Weighted clusters for the transverse-field Ising antiferromagnet on the anisotropic triangular lattice, J = (1, 0.6), h = 1.2

Spins 1/2 with Pauli matrices X, Y, Z sit on the infinite anisotropic triangular lattice. Its 2D cell has one site (A), and A(0,1) is A shifted by (0,1) cells. Each cell's three bonds form two symmetry classes:
class 1, J₁ = 1: A–A(0,1), A–A(1,−1) (making a connected net)
class 2, J₂ = 0.6: A–A(1,0) (making chains)
H = Σ J ZᵢZⱼ − h Σ Xᵢ counts each bond once, with h = 1.2. Bound the ground-state energy per site, e.

Bounds are rounded outwards (lower ones down, upper ones up). Unless stated otherwise, gaps and percentages come from the printed numbers.

Let z₁, z₂ be the means of ⟨ZZ⟩ over each class and x that of ⟨X⟩ over the sites. Then e = 2z₁ + 0.6 z₂ − 1.2 x. A site's X term anticommutes with its half of its bonds, of norm 2.6. Their squares add, so e ≥ −√(1.2² + 2.6²) ≥ −2.8636.

Any state bounds e from above. These repeat a unit along the given cell vectors, perhaps with commuting or disjoint gates on top, so that interval arithmetic can evaluate them on the infinite lattice.
optimized unit | repeated by | e ≤
two unentangled spins | (1,0) (1,−2) | −1.6571
two spins with 6 commuting gates exp(−iθSᶻSᶻ), one a bond, in local axes | (1,0) (1,−2) | −1.6675
one 16-site cluster | (4,−4) (2,2) | −1.6651
one 16-site cluster joined by three 4-site gates | (4,−4) (2,2) | −1.6686

For Anderson's cluster bound, spread one cell's total couplings, 2 for z₁, 0.6 for z₂ and −1.2 for x, over the matching terms in a cluster, to make an operator W. Averaged over its symmetry copies, ⟨W⟩ = e in the ground state, so e ≥ λ for its lowest eigenvalue λ. The weights can be tuned, and other terms added with weights that cancel over equivalent places, since neither changes that average. These are six of 48 clusters tried with tuned weights, each the best trade-off of bound and simplicity in its size range, except V, picked as a weaker contrast:
I, A with four of its six neighbours: A, A(0,1), A(0,−1), A(1,−1), A(−1,1)
II, A with its six neighbours: A, A(1,0), A(−1,0), A(0,1), A(0,−1), A(1,−1), A(−1,1)
III, a class-1 bond with six of its eight neighbours: A, A(0,1), A(1,0), A(−1,1), A(1,−1), A(−1,2), A(0,−1), A(0,2)
IV, a triangle with seven of its nine neighbours: A, A(1,0), A(0,1), A(1,−1), A(1,1), A(−1,1), A(0,2), A(−1,2), A(0,−1), A(2,−1)
V, A with its six neighbours and four further sites: A, A(1,0), A(−1,0), A(0,1), A(0,−1), A(1,−1), A(−1,1), A(1,1), A(−1,−1), A(2,−1), A(−2,1)
VI, a triangle with seven of its nine neighbours and three further sites: A, A(1,0), A(0,1), A(1,−1), A(0,2), A(−1,2), A(−1,3), A(1,1), A(−1,1), A(0,−1), A(2,−1), A(1,−2), A(2,−2)

The table has certified lower bounds on e, with the number of free weights in brackets. The gap is from a row's best bound to the best trial state's energy, relative to that energy's magnitude, 1.6686.
cluster | sites | bonds by class | equal weights | tuned weights | added pair terms | added three-site terms | gap | seconds
I | 5 | 4+2 | −1.8801 | −1.7097 (1) | none free | none free | 2.5% | <0.1
II | 7 | 8+4 | −1.7871 | −1.6895 (4) | −1.6864 (8) | −1.6857 (27) | 1.0% | 0.3
III | 8 | 9+4 | −1.8021 | −1.6814 (8) | −1.6758 (30) | −1.6756 (138) | 0.42% | 3
IV | 10 | 12+6 | −1.7780 | −1.6769 (13) | −1.6735 (53) | not run | 0.29% | 5
V | 11 | 12+8 | −1.7838 | −1.6869 (7) | −1.6845 (27) | −1.6841 (163) | 0.93% | 45
VI | 13 | 18+7 | −1.7325 | −1.6731 (19) | not run | not run | 0.27% | 14
On VI, tuned weights close 93% of the gap from −1.7325. The 10 sites of IV beat the 11 of V by 0.0106.

Number the sites of IV from 1 to 10. Each row's terms share its weight evenly.
for | terms | equal weight | mean in a ground state of that W | tuned weight
z₁ | 1–3, 2–3 | 1/3 | −0.693 | 0.74
z₁ | 1–4, 2–4 | 1/3 | −0.603 | 0.3
z₁ | 1–6, 2–5 | 1/3 | −0.709 | 0.22
z₁ | 1–9, 2–10 | 1/3 | −0.487 | 0.24
z₁ | 3–7, 3–8 | 1/3 | −0.607 | 0.46
z₁ | 5–7, 6–8 | 1/3 | −0.694 | 0.04
z₂ | 1–2 | 0.1 | 0.499 | 0.14
z₂ | 3–5, 3–6 | 0.2 | 0.534 | 0.19
z₂ | 4–9, 4–10 | 0.2 | 0.212 | 0.14
z₂ | 7–8 | 0.1 | 0.318 | 0.13
x | 1, 2 | −0.24 | 0.450 | −0.54
x | 3 | −0.12 | 0.471 | −0.47
x | 4 | −0.12 | 0.663 | −0.06
x | 5, 6 | −0.24 | 0.616 | −0.02
x | 7, 8 | −0.24 | 0.613 | −0.08
x | 9, 10 | −0.24 | 0.856 | −0.03
Equal weights let x be 0.450 on site 1 but 0.856 on the equivalent site 9. Tuning gives these two terms the weights −0.27 and −0.015, and both means become 0.518 in a mixture of the tuned W's lowest states. With these rounded weights, interval Cholesky factorization proves W ≥ −1.6770, so e ≥ −1.6770. The table's −1.6769 comes from a separate certificate, with the weights tuned to seven decimals.

That optimum still tells apart operators that the lattice makes equivalent. Added terms equalize the sets (a), (b) and (c) in turn, each the best of up to four tried, using seven of the 40 further free weights.
set | added terms | mean just before its turn | weight
(a) | Z₂Z₇, Z₁Z₈ | 0.718 | 0.0706
(a) | Z₃Z₄ | 0.713 | −0.0992
(a) | Z₅Z₁₀, Z₆Z₉ | 0.767 | 0.0286
(b) | Y₁Y₂ | 0.022 | 0.0144
(b) | Y₃Y₅, Y₃Y₆ | 0.021 | −0.0648
(b) | Y₄Y₁₀, Y₄Y₉ | 0.044 | 0.0217
(b) | Y₇Y₈ | 0.062 | 0.0287
(c) | Z₁Z₇, Z₂Z₈ | 0.727 | 0.0756
(c) | Z₃Z₁₀, Z₃Z₉ | 0.717 | −0.0927
(c) | Z₄Z₅, Z₄Z₆ | 0.738 | 0.0171
The 16 earlier weights are now 0.8399, 0.1641, 0.1513, 0.1514, 0.6927, 0.0006, 0.1821, 0.0842, 0.1429, 0.1908, −0.3393, −0.755, −0.0372, −0.0013, −0.0432, −0.024. With this rounding, W ≥ −1.6739, so e ≥ −1.6739, a gain of 0.0031. With unrounded weights, the three steps bring 47.7%, 29.7% and 22.6% of the gain. The table's −1.6735 comes from a separate certificate, with all 53 free weights tuned to seven decimals.

The best lower bound is the table's entry for VI with tuned weights, whose certificate isn't printed. So −1.6731 ≤ e ≤ −1.6686, which is 0.0115 to 0.0160 below the unentangled state's −1.6571. Diagonalizing 16 sites with periods (4,0) (2,−4) gives an uncertified −1.6714.
uncertified mean | optimum of cluster VI | best trial state | difference × coefficient in e
z₁ | −0.7558 | −0.7807 | −0.0498
z₂ | 0.7201 | 0.7608 | 0.0244
x | 0.4947 | 0.4698 | 0.0299
The last column adds up to 0.0045, which is cluster VI's gap.

Retuning cluster IV, without added terms, at other values of h gives these bounds, beside its uncertified means:
h | e ≥ | z₁ | z₂ | x
0.45 | −1.4365 | −0.97 | 0.97 | 0.16
0.7 | −1.4892 | −0.93 | 0.93 | 0.26
0.95 | −1.5674 | −0.86 | 0.85 | 0.37
1.45 | −1.8358 | −0.43 | 0.16 | 0.73
1.7 | −2.0295 | −0.34 | 0.03 | 0.81
2.2 | −2.4557 | −0.24 | −0.04 | 0.89
Used as a trial state at another h, the original ground state has energy e + (−x)(h − 1.2), which can't be below that row's bound. Since e ≤ −1.6686, h = 1.45 gives x ≤ (−1.8358 + 1.6686)/(−0.25) ≤ 0.669 and h = 0.95 gives x ≥ (−1.5674 + 1.6686)/0.25 ≥ 0.404.